Weighted cluster bounds for the t–J model on the dimerized chain at n = 1/4

Spin-½ electrons move on an infinite one-dimensional lattice with sites A and B in each cell, and the operators c are projected so that no site is doubly occupied. Each cell's bonds, with the far end's cell offset in brackets, are of two types:
  α (strong): A–B, with t = 1, J = 2
  β (weak): B–A(1), with t = 0.7, J = 0.98
Each site has two bonds.

  H = Σ_bonds [−t T_ij + J(S_i·S_j − (1/4) n_i n_j)],

with T_ij = Σ_σ (c†_iσ c_jσ + h.c.), n_i = n_i↑ + n_i↓ and S_i the spin at i. There are n = 1/4 electrons per site, or 1/2 per cell, and e is the ground-state energy per site. How well do clusters of 2 to 10 sites bound e from below?

Bounds are rounded outwards (lower ones down, upper ones up), and a tiny safety margin can shift even round values. Unless stated otherwise, gaps and percentages come from the printed numbers.

Single bonds. Sharing each site's terms equally among its bonds writes H − μ Σ n_i, with μ = −2, as a sum of two-site operators h.
  α, 1 per cell: h = −T_12 + 2 S_1·S_2 − 0.5 n_1 n_2 + (n_1 + n_2). With N = 0 to 2 electrons the lowest levels are 0, 0 and 0.
  β, 1 per cell: h = −0.7 T_12 + 0.98 S_1·S_2 − 0.245 n_1 n_2 + (n_1 + n_2). The levels are 0, 0.3 and 1.02.
A cell has ⟨Σ n_i⟩ = 0.5, so e ≥ [0 + 0 − 2 × 0.5]/2 = −0.5000.

Upper bounds come from trial states. Uncorrelated sites, filled at random, have energy about −0.02328. A Fermi sea with one fixed spin direction on each site (a net spin of 0.12 per site) gives e ≤ −0.38409. Matrix-product states of bond dimension 16, 40 and 100 give e ≤ −0.40772, −0.40824 and −0.40833. A gap is the distance from a lower bound to −0.40833, relative to the energy −0.02328 + 0.40833 = 0.38505 gained over the uncorrelated sites.

Anderson's clusters. Averaging a ground state over the lattice's symmetries keeps its energy and gives equivalent terms equal means. All sites are equivalent. So if a cluster operator h has the same total coefficient, for each type of term, as one cell of H − μ Σ n_i, then 2e − 0.5μ = ⟨h⟩, which is at least the lowest level λ of h over all sectors of particle number and Sᶻ. Each bound has its own best μ, and a cluster's means refer to a mixture of the lowest states of h with the right density. The table gives the lower bound on e when each total is shared equally, and when the shares are optimized. Sites are named by position, so B1 is site B of cell 1.
row | sites | bonds | largest sector | equal weights | optimized | gap | seconds
(a) | A0 B0 A1 | 1α 1β | 6 | −0.45775 | −0.42501 | 4.3% | <0.1
(b) | A0 B0 A1 B1 | 2α 1β | 12 | −0.48017 | −0.42501 | 4.3% | <0.1
(c) | A0 B0 A1 B1 A2 | 2α 2β | 30 | −0.45523 | −0.42065 | 3.2% | <0.1
(d) | A0 B0 A1 B1 A2 B2 | 3α 2β | 90 | −0.44999 | −0.41929 | 2.8% | <0.1
(e) | A0 B0 A1 B1 A2 B2 A3 | 3α 3β | 210 | −0.44924 | −0.41877 | 2.7% | 0.3
(f) | A0 B0 A1 B1 A2 B2 A3 B3 | 4α 3β | 560 | −0.44345 | −0.41874 | 2.7% | 0.6
(g) | A0 B0 A1 B1 A2 B2 A3 B3 A4 | 4α 4β | 1680 | −0.43922 | −0.41514 | 1.8% | 2
(h) | A0 B0 A1 B1 A2 B2 A3 B3 A4 B4 | 5α 4β | 4200 | −0.43021 | −0.41314 | 1.2% | 8
With equal weights (b) loses to some smaller cluster. Optimized, (a) with 3 sites beats every equal-weight row.

Number the sites as listed, from 1. Row (a) has bonds α 12, β 23. Its optimized weights, at μ = −1.7, round to
  h = −T_12 − 0.7 T_23 + 2 S_1·S_2 + 0.98 S_2·S_3 − 0.5 n_1 n_2 − 0.245 n_2 n_3 + n_1 + 1.7 n_2 + 0.7 n_3.
With 0, 1, 2, … electrons the lowest levels are about 0.000, 0.000, 0.11, 1.04. The proved minimum gives e ≥ [−0.00001 − 1.7 × 0.5]/2 ≥ −0.42501.

Row (c) has bonds α 12 34, β 23 45. Its optimized weights, at μ = −1.61, round to
  h = −0.34 T_12 − 0.66 T_34 − 0.45 T_23 − 0.25 T_45 + 0.84 S_1·S_2 + 1.16 S_3·S_4 + 0.56 S_2·S_3 + 0.42 S_4·S_5 − 0.03 n_1 n_2 − 0.47 n_3 n_4 − 0.22 n_2 n_3 − 0.025 n_4 n_5 + 0.32 n_1 + 0.74 n_2 + 1.07 n_3 + 0.88 n_4 + 0.21 n_5.
The levels are about 0.000, −0.036, −0.037, 0.13, 0.38, 0.90. The proved minimum gives e ≥ [−0.03686 − 1.61 × 0.5]/2 = −0.42093. A separate certificate, not shown, has less rounded coefficients, and its own minimum over all particle numbers gives −0.42065.

Row (d) has bonds α 12 34 56, β 23 45. Its optimized weights, at μ = −1.63, round to
  h = −0.42(T_12 + T_56)/2 − 0.58 T_34 − 0.7(T_23 + T_45)/2 + 1.1(S_1·S_2 + S_5·S_6)/2 + 0.9 S_3·S_4 + 0.98(S_2·S_3 + S_4·S_5)/2 − 0.02(n_1 n_2 + n_5 n_6)/2 − 0.48 n_3 n_4 − 0.245(n_2 n_3 + n_4 n_5)/2 + 0.41(n_1 + n_6)/2 + 1.06(n_2 + n_5)/2 + 1.79(n_3 + n_4)/2.
The levels are about 0.000, −0.024, −0.023, 0.07, 0.18, 0.54, 0.94. The proved minimum gives e ≥ [−0.02398 − 1.63 × 0.5]/2 = −0.41949. A separate certificate with less rounded coefficients gives −0.41929.

Row (g) has bonds α 12 34 56 78, β 23 45 67 89. In its certificate, at μ = −1.51, h is the sum over rows of the coefficient times the average of the operators.
operators | equal share | mean at equal shares (uncertified) | optimized coefficient, rounded
T_ij on α bonds, total −1:
  T_12 | 1/4 | 0.26 | −0.11
  T_34 | 1/4 | 0.51 | −0.31
  T_56 | 1/4 | 0.52 | −0.36
  T_78 | 1/4 | 0.43 | −0.22
T_ij on β bonds, total −0.7:
  T_23 | 1/4 | 0.46 | −0.16
  T_45 | 1/4 | 0.58 | −0.24
  T_67 | 1/4 | 0.55 | −0.21
  T_89 | 1/4 | 0.19 | −0.09
S_i·S_j on α bonds, total 2:
  S_1·S_2 | 1/4 | −0.004 | 0.27
  S_3·S_4 | 1/4 | −0.06 | 0.6
  S_5·S_6 | 1/4 | −0.07 | 0.66
  S_7·S_8 | 1/4 | −0.02 | 0.47
n_i n_j on α bonds, total −0.5:
  n_1 n_2 | 1/4 | 0.005 | −0.03
  n_3 n_4 | 1/4 | 0.08 | −0.17
  n_5 n_6 | 1/4 | 0.10 | −0.21
  n_7 n_8 | 1/4 | 0.03 | −0.09
S_i·S_j on β bonds, total 0.98:
  S_2·S_3 | 1/4 | −0.02 | 0.23
  S_4·S_5 | 1/4 | −0.04 | 0.32
  S_6·S_7 | 1/4 | −0.03 | 0.29
  S_8·S_9 | 1/4 | −0.0009 | 0.14
n_i n_j on β bonds, total −0.245:
  n_2 n_3 | 1/4 | 0.02 | −0.07
  n_4 n_5 | 1/4 | 0.07 | −0.065
  n_6 n_7 | 1/4 | 0.05 | −0.07
  n_8 n_9 | 1/4 | 0.001 | −0.04
n_i, total 3.02:
  n_1 | 1/9 | 0.09 | 0.09
  n_2 | 1/9 | 0.20 | 0.23
  n_3 | 1/9 | 0.33 | 0.43
  n_4 | 1/9 | 0.36 | 0.49
  n_5 | 1/9 | 0.37 | 0.54
  n_6 | 1/9 | 0.36 | 0.52
  n_7 | 1/9 | 0.29 | 0.38
  n_8 | 1/9 | 0.21 | 0.28
  n_9 | 1/9 | 0.04 | 0.06
The levels are about 0.00, −0.044, −0.075, −0.076, −0.069, −0.01, 0.07, 0.23, 0.45, 0.72. The proved minimum gives e ≥ [−0.07556 − 1.51 × 0.5]/2 = −0.41528. A separate certificate with less rounded coefficients gives −0.41514. Equal weights let ⟨T_45⟩ exceed ⟨T_89⟩ by 0.39, and the optimum brings both to about 0.44.

Reweighting (g) gains 0.02408, or 78% of its gap at equal weights. By the unrounded bounds of separate runs, reweighting only n_i gives 97% of that gain, only T_ij gives 54%, only n_i n_j gives 32% and only S_i·S_j gives 31%. Reweighting all but n_i gives 85%, all but T_ij gives 99%, all but n_i n_j gives over 99% and all but S_i·S_j gives over 99%.

The gap 0.00681 of (g) splits among the terms of H by the difference of their uncertified means:
term | coefficient per site | mean in the bound | in the best trial state | part of the gap
T_ij on α bonds | −0.5 | 0.41842 | 0.41292 | 0.00275
T_ij on β bonds | −0.35 | 0.44429 | 0.43226 | 0.00421
S_i·S_j on α bonds | 1 | −0.02871 | −0.02857 | 0.00014
n_i n_j on α bonds | −0.25 | 0.03896 | 0.04004 | −0.00027
S_i·S_j on β bonds | 0.49 | −0.01802 | −0.01755 | 0.00023
n_i n_j on β bonds | −0.1225 | 0.02560 | 0.02783 | −0.00027
These approximate parts add up to 0.00679.

Result: −0.41314 ≤ e ≤ −0.40833, a gap of 1.2%. The lower bound comes from row (h), by a separate certificate that is not shown. The best mean-field energy found, −0.38409, is too high by 0.02424 to 0.02905.